Proving the ground-state spin of the complete graph on 8 sites as a hopping varies

The eight sites have one orbital each, and the 28 bonds are 1–2–…–8, 1–3, 1–4, 1–5, 1–6, 1–7, 1–8, 2–4, 2–5, 2–6, 2–7, 2–8, 3–5, 3–6, 3–7, 3–8, 4–6, 4–7, 4–8, 5–7, 5–8 and 6–8. The Hamiltonian is H = −t Σ hᵢⱼ + U Σ nᵢ↑nᵢ↓ + V Σ (nᵢ − 1)(nⱼ − 1), where hᵢⱼ = Σσ (c†ᵢσ cⱼσ + h.c.) hops along a bond. Here t = −1, U = 4 and V = 2 on the bonds, so energies are in units of |t|.

Let H(λ) be this Hamiltonian with the hopping on 3–4, 3–5, 3–6, 3–7 and 3–8 multiplied by λ. E(S) is the finite model's lowest energy with eight electrons and total spin S. Which spin is lowest at each point of 0.8 ≤ λ ≤ 2?

Lower bounds are rounded down, intervals where the spin is proved are rounded inwards, and those that contain a crossing outwards. Percentages come from the printed intervals.

Values on a grid prove nothing in between, but each E is a minimum of functions linear in λ, and so is concave. It therefore lies above the chord through any two lower bounds, between their points, and below the straight line ⟨H(λ)⟩ of any one trial state, whose slope is that state's hopping energy on the scaled bonds per unit λ. The lower bounds below come from verified Cholesky factorizations (the numbers of multiplets are 1764 for S = 0, 2352 for S = 1 and 720 for S = 2; 28 s in all), and the lines from the lowest state at each point, rounded upwards.

λ | E(0) ≥ | line above E(0) | E(1) ≥ | line above E(1) | E(2) ≥ | line above E(2) | other spins ≥
0.8 | −6.3805 | −6.279 − 0.1267λ | −6.3560 | −6.2859 − 0.0874λ | −6.2992 | −6.1605 − 0.1733λ | −6.2104
0.9 | −6.4100 | −5.9947 − 0.4613λ | −6.3843 | −5.9315 − 0.5029λ | −6.3320 | −5.9027 − 0.4769λ | −6.2567
1 | −6.4722 | −5.0882 − 1.3838λ | −6.4464 | −5.3529 − 1.0933λ | −6.3935 | −5.2668 − 1.1266λ | −6.3109
1.05 | −6.5740 | −4.3422 − 2.1254λ | −6.5752 | −3.7548 − 2.6859λ | −6.5340 | −3.448 − 2.9389λ | −6.4768
1.1 | −6.6847 | −4.1559 − 2.2987λ | −6.7142 | −3.5581 − 2.8691λ | −6.6862 | −3.231 − 3.1409λ | −6.6445
1.2 | −6.9309 | −3.7879 − 2.619λ | −7.0152 | −3.2568 − 3.1319λ | −7.0148 | −2.9249 − 3.4081λ | −6.9849
1.205 | −6.9441 | −3.7702 − 2.6338λ | −7.0309 | −3.2443 − 3.1423λ | −7.0319 | −2.9128 − 3.4182λ | −7.0021
1.5 | −7.8251 | −2.9279 − 3.2647λ | −8.0222 | −2.7414 − 3.5204λ | −8.1014 | −2.4381 − 3.7754λ | −8.0418
2 | −9.5862 | −2.1708 − 3.7076λ | −9.8604 | −2.2634 − 3.7984λ | −10.0598 | −2.0113 − 4.0241λ | −9.8977

The lines above E(2) from λ = 1.5 and 2 meet at λ ≈ 1.716124, at a height of −8.9172. The nearest rival chord, under the other spins, is at −8.8440 there and clears both ends too, so S = 2 on that whole interval. Between λ = 1 and 1.05, the chord under E(1) minus the line −5.0882 − 1.3838λ above E(0) goes from 0.0256 to −0.03401, which gives S = 0 from 1 up to 1.021. Between λ = 1.1 and 1.2, the chord under E(2) minus the line −3.5581 − 2.8691λ above E(1) goes from 0.02791 to −0.01378, which gives S = 1 from 1.1 up to 1.166. The points were chosen one at a time, each near the middle of a long stretch that was still open. Using every interval's chords and the lines from its two ends, they decide this much:

point added | proved | share of the range left open
0.8 and 2 | S = 0 on (0.8, 0.808); S = 2 on (1.83, 2) | 85%
1.5 | S = 0 on (0.8, 0.81); S = 2 on (1.449, 2) | 53%
1 | S = 0 on (0.8, 0.874) and (0.973, 1.014); S = 2 on (1.374, 2) | 38%
1.2 | S = 0 on (0.8, 0.874) and (0.973, 1.017); S = 1 on (1.189, 1.2); S = 2 on (1.212, 2) | 24%
1.1 | S = 0 on (0.8, 0.874) and (0.973, 1.021); S = 1 on (1.061, 1.2); S = 2 on (1.212, 2) | 13%
0.9 | S = 0 on (0.8, 1.021); S = 1 on (1.061, 1.2); S = 2 on (1.212, 2) | 4.3%
1.05 | S = 0 on (0.8, 1.047); S = 1 on (1.049, 1.2); S = 2 on (1.212, 2) | 1.2%
1.205 | S = 0 on (0.8, 1.047); S = 1 on (1.0485, 1.2009); S = 2 on (1.2021, 2) | 0.23%

The singlet and the triplet cross somewhere in 1.0470 ≤ λ ≤ 1.0485. At λ = 1.05 their lines' slopes are −2.1254 and −2.6859, so raising λ favours the triplet. The triplet and the quintet cross somewhere in 1.2009 ≤ λ ≤ 1.2021. At λ = 1.2 their lines' slopes are −3.1319 and −3.4081, so raising λ favours the quintet.